Density-matrix conditions for a complete bipartite graph of 2 and 5 sites in the Hubbard model

The seven sites have one orbital each, and the 10 bonds are 2–3, 1–3, 1–4, 1–5, 1–6, 1–7, 2–4, 2–5, 2–6 and 2–7. The Hamiltonian is H = −t Σ hᵢⱼ + U Σ nᵢ↑nᵢ↓, where hᵢⱼ = Σσ (c†ᵢσ cⱼσ + h.c.) hops along a bond. Here t = 1 and U = 3, so energies are in units of t.

We bound E₀, the lowest energy of this finite lattice model with six electrons and any spin, by minimizing ⟨H⟩ under conditions that every two-electron density matrix obeys. The dual solutions are verified in interval arithmetic.

Bounds are rounded outwards (lower ones down, upper ones up). Gaps, gains and their percentages come from the printed numbers.

The one-electron levels are ±3.162 and 0 (five times), so six free electrons leave an open shell, with four in the five orbitals at 0. The best determinant found, with Sᶻ = 2, gives E₀ ≤ −4.769 and a Lanczos vector of spin 2 over 1225 determinants gives E₀ ≤ −4.931, a correlation energy of 0.162.

Averaged over spin rotations and the 240 permutations of the sites that preserve H, the one- and two-electron density matrices have 40 distinct entries, which fix ⟨H⟩ and are tied by ⟨Σnᵢ⟩ = 6 and ⟨c†c(Σnᵢ − 6)⟩ = 0. Condition D asks for ⟨A†A⟩ ≥ 0 for every combination A of products cc, which gives blocks of 28 singlet and 21 triplet pairs. Alone, it lets all 15 electron pairs take the ground state of two electrons with the one-body terms divided by 5. That energy is at least −1.0906 for a singlet and −0.6325 for a triplet, so E₀ ≥ 15×(−1.0906) = −16.3590. This puts 5.50 electrons in one orbital.

Q does the same for c†c†, and G for c†c less a constant, with 49 charge and 49 spin operators. T1 and T2 ask for ⟨A†A + AA†⟩ ≥ 0 with A made of ccc or of c†cc, in which three-electron terms cancel; T2 has 343 spin-½ and 147 spin-3/2 operators. Symmetry splits the blocks further.

conditions | largest block | seconds | E₀ ≥ | gap/correlation energy
DQ | 10 | 0.06 | −5.472 | 334%
DG | 13 | 0.1 | −5.254 | 199%
DQG | 13 | 0.1 | −5.233 | 186%
DQG + T1 | 22 | 0.2 | −5.142 | 130%
DQG + T2 terms within a bond | 15 | 0.2 | −5.233 | 186%
DQG + T2 terms on any two sites | 33 | 0.2 | −5.226 | 182%
DQG + T1 + T2 | 69 | 0.7 | −5.045 | 70%

The optima found violate the missing conditions by these lowest eigenvalues, for A with a unit vector of coefficients over distinct products of spin orbitals.

optimum | Q (singlet, triplet) | G (charge, spin) | T1 (spin ½, 3/2) | T2 (spin ½, 3/2)
D | −1.9, −1.9 | −1.9, −11 | −1.9, −1.9 | −11, −11
DQ | imposed | −0.099, −0.17 | −0.056, −0.030 | −0.18, −0.20
DG | −0.033, −0.00018 | imposed | −0.045, −0.016 | −0.053, −0.034
DQG | imposed | imposed | −0.035, −0.0059 | −0.044, −0.036
DQG + T1 | imposed | imposed | imposed | −0.023, −0.033

A most violated T2 operator at the DQG optimum has 0.4%, 86.5% and 13.1% of its weight on one, two and three sites. Of the 0.188 that T1 and T2 gain together, T1 alone brings 48% and T2 within bonds 0%. Taking one block out of DQG lowers its unrounded bound by 0.544 for D's singlets, 0.166 for G's spin block, 0.021 for Q's singlets, 0.018 for G's charge block and 0.005 for D's triplets, and by under 0.001 for Q's triplets. Some of the uncertified optimal moments compare with the symmetry-averaged trial state's as follows.

moment | DQ | DQG | all five | trial state
⟨n₁⟩ | 0.793 | 0.709 | 0.739 | 0.565
⟨n₃⟩ | 0.883 | 0.916 | 0.904 | 0.974
⟨n₁↑n₁↓⟩ | 0.026 | 0.038 | 0.060 | 0.041
⟨n₃↑n₃↓⟩ | 0.015 | 0.026 | 0.033 | 0.055
⟨h₁₃⟩ | 0.585 | 0.585 | 0.590 | 0.600
⟨S₁·S₃⟩ | −0.178 | −0.156 | −0.144 | −0.067
natural occupation 2 | 0.858 | 0.914 | 0.891 | 1.000
natural occupation 3 | 0.858 | 0.914 | 0.891 | 1.000
natural occupation 4 | 0.858 | 0.914 | 0.891 | 1.000
natural occupation 5 | 0.858 | 0.914 | 0.891 | 1.000

As U varies, the first three rungs give these lower bounds.

U | best determinant | trial spin | E₀ ≤ | DQ | DG | DQG | last gap/correlation energy
−4 | −15.281 | 0 | −15.847 | −61.163 | −15.947 | −15.945 | 17%
1 | −5.767 | 2 | −5.786 | −5.876 | −5.828 | −5.823 | 195%
2 | −5.248 | 2 | −5.322 | −5.628 | −5.488 | −5.477 | 209%
4 | −4.333 | 2 | −4.605 | −5.366 | −5.086 | −5.056 | 166%
8 | −3.332 | 2 | −3.781 | −5.150 | −4.734 | −4.679 | 200%
16 | −3.162 | 1 | −3.315 | −5.003 | −4.507 | −4.416 | 720%